A quantum dot of 15 unit cubes in three layers

Layer 1:
· · · · ·
A · · · ·
B C · · ·

Layer 2:
· · · · ·
D E · · ·
F G H I J

Layer 3:
· K · · ·
L M N · ·
· · O · ·

Layers are stacked along z, with x to the right and y up the page. Bound the lowest eigenvalue λ of the continuum −∇² in the union of A to O, with ψ = 0 on its surface. How is the kinetic energy shared between the directions?

Bounds, including the ranges in percent, are rounded outwards (lower ones down, upper ones up). Gaps and those ranges come from the printed bounds.

Enlarging the dot lowers λ, so the enclosing 5×3×3 box gives λ ≥ π²(1/25 + 1/9 + 1/9) ≥ 2.588. The ball of the same volume 15, with a radius just under 1.5300, lies lower too (Faber–Krahn), so λ ≥ π²/1.5300² ≥ 4.216. Along a wall-to-wall chord of length ℓ, the kinetic energy is at least π²/ℓ² per unit probability. Summed over the axis-parallel chords through a point, 1/ℓ² is 1/25 + 1/4 + 1/4 = 27/50 in F and G; 1/9 + 1/4 + 1/4 = 11/18 in D and M; 1/4 + 1/4 + 1/4 = 3/4 in B and E; 1/9 + 1/9 + 1 = 11/9 in L; 1/25 + 1/4 + 1 = 129/100 in H; 1/9 + 1/4 + 1 = 49/36 in A and N; and no less in C, I, J, K and O. So λ ≥ 27π²/50 ≥ 5.329.

A plane section, which costs at least its own lowest level (certified separately), can replace two of the chords. Each cube then pays for its section and for the chord normal to it.

normal | sections and their lower bounds | a cheapest cube | λ ≥
x | ABDFL 4.69; CEGKM 8.12; HNO 9.58; I, J 19.73 | F: 4.69 + π²/25 | 5.08
y | ADELMN 4.48; BCFGHIJO 4.65; K 19.73 | A: 4.48 + π²/4 | 6.94
z | DEFGHIJ 4.69; KLMNO 7.68; ABC 9.58 | D: 4.69 + π²/9 | 5.78

The inscribed 1×2×2 box ABDF gives λ ≤ 3π²/2 ≤ 14.81. A better trial state mixes the normalized ground states of four boxes, each extended by zero: u₁ on ABDF (1×2×2, level 14.81), u₂ on BCFG (2×1×2, level 14.81), u₃ on DEFG (2×2×1, level 14.81) and u₄ on DELM (2×1×2, level 14.81). Where they overlap, (∫uᵢuⱼ, ∫∇uᵢ·∇uⱼ) is (0.360, 2.67) for u₁u₂, u₁u₃, u₂u₃ and u₃u₄; (0.114, 0.283) for u₁u₄. These are rounded to the safe side, and ψ = 9u₁ + 8u₂ + 10u₃ + 7u₄ has ∫ψ² ≥ 533.004 and ∫|∇ψ|² ≤ 6055.878, so λ ≤ 11.37.

Hersch's method gives each shared face its own number p, and adds p∫ψ² over that face to the energy on one side and −p∫ψ² on the other, which changes nothing in total. Each cube then separates into intervals with these Robin coefficients at their ends (∞ at walls), and λ is at least the lowest cube's level. The table gives each interval's two coefficients and its ground state, with rounded constants and coordinates measured within the cube, and adds up the exact levels, each rounded down.

cube | x ends: ground state | y | z | level ≥
A | (∞, ∞): sin(πx) | (−1, ∞): (1−y) | (∞, −1.4): sinh(1.14z) | 9.86 − 1.31 = 8.55
B | (∞, 0.7): sin(1.92x) | (∞, 1): sin(2.03y) | (∞, −0.8): sin(0.759z) | 3.68 + 4.11 + 0.57 = 8.36
C | (−0.7, ∞): sin(0.921(1−x)) | (∞, ∞): sin(πy) | (∞, −1.6): sinh(1.43z) | 0.84 + 9.86 − 2.04 = 8.66
D | (∞, 0.3): sin(1.74x) | (0.3, ∞): sin(1.74(1−y)) | (1.4, 1.6): cos(1.54z − 0.74) | 3.03 + 3.03 + 2.37 = 8.43
E | (−0.3, ∞): sin(1.35(1−x)) | (0, ∞): cos(πy/2) | (∞, 1): sin(2.03z) | 1.82 + 2.46 + 4.11 = 8.39
F | (∞, 0.1): sin(1.63x) | (∞, −0.3): sin(1.35y) | (0.8, ∞): sin(1.96(1−z)) | 2.66 + 1.82 + 3.83 = 8.31
G | (−0.1, 2.5): sin(1.07(1−x) + 0.41) | (∞, 0): sin(πy/2) | (1.6, ∞): sin(2.20(1−z)) | 1.15 + 2.46 + 4.83 = 8.44
H | (−2.5, 3.3): sinh(2.50(1−x) + 0.99) | (∞, ∞): sin(πy) | (∞, 1.5): sin(2.17z) | −6.23 + 9.86 + 4.72 = 8.35
I | (−3.3, 3.3): exp(−3.3x) | (∞, ∞): sin(πy) | (∞, ∞): sin(πz) | −10.89 + 9.86 + 9.86 = 8.83
J | (−3.3, ∞): sinh(3.29(1−x)) | (∞, ∞): sin(πy) | (∞, ∞): sin(πz) | −10.83 + 9.86 + 9.86 = 8.89
K | (∞, ∞): sin(πx) | (−3.3, ∞): sinh(3.29(1−y)) | (∞, ∞): sin(πz) | 9.86 − 10.83 + 9.86 = 8.89
L | (∞, −0.7): sin(0.921x) | (∞, ∞): sin(πy) | (−1.6, ∞): sinh(1.43(1−z)) | 0.84 + 9.86 − 2.04 = 8.66
M | (0.7, 2.3): sin(1.46(1−x) + 0.56) | (∞, 3.3): sin(2.49y) | (−1, ∞): (1−z) | 2.11 + 6.22 = 8.33
N | (−2.3, ∞): sinh(2.25(1−x)) | (0.9, ∞): sin(1.99(1−y)) | (∞, ∞): sin(πz) | −5.06 + 3.97 + 9.86 = 8.77
O | (∞, ∞): sin(πx) | (∞, −0.9): sin(0.542y) | (−1.5, ∞): sinh(1.29(1−z)) | 9.86 + 0.29 − 1.66 = 8.49

Hence λ ≥ 8.31, set by F, which beats the planes' 6.94. Subdividing tightens this. Each row below uses the optimal p on its grid for the lower bound, and Rayleigh–Ritz with piecewise triquadratic functions for the upper one. Graded parts grow as 1:3:5 from both ends.

parts per side | numbers p | functions | lower | upper | gap/upper | time
1 | 19 | 38 | 8.43 | 10.18 | 17% | 8 ms
2 equal | 256 | 588 | 9.01 | 9.94 | 9.4% | 0.1 s
4 equal | 2464 | 6104 | 9.41 | 9.85 | 4.5% | 0.4 s
4 graded | 2464 | 6104 | 9.51 | 9.82 | 3.2% | 0.4 s
6 graded | 8784 | 22308 | 9.64 | 9.81 | 1.7% | 4.0 s

Let T be the ground state's kinetic energy along one axis. Multiplying that term by t is the same as dividing lengths along the axis by √t, and the new level is at most 9.81 + (t − 1)T.

axis | t | lower | upper | hence
x | 0.64 | 8.35 | 8.61 | T ≤ 4.06
x | 1.44 | 10.67 | 11.02 | T ≥ 1.95
y | 0.64 | 8.12 | 8.40 | T ≤ 4.70
y | 1.44 | 10.98 | 11.31 | T ≥ 2.65
z | 0.64 | 8.28 | 8.53 | T ≤ 4.25
z | 1.44 | 10.75 | 11.11 | T ≥ 2.13

With 9.64 ≤ λ ≤ 9.81, T is 19% to 43% of λ along x (the best trial state has 30.4%), 27% to 49% of λ along y (the best trial state has 36.9%) and 21% to 45% of λ along z (the best trial state has 32.7%).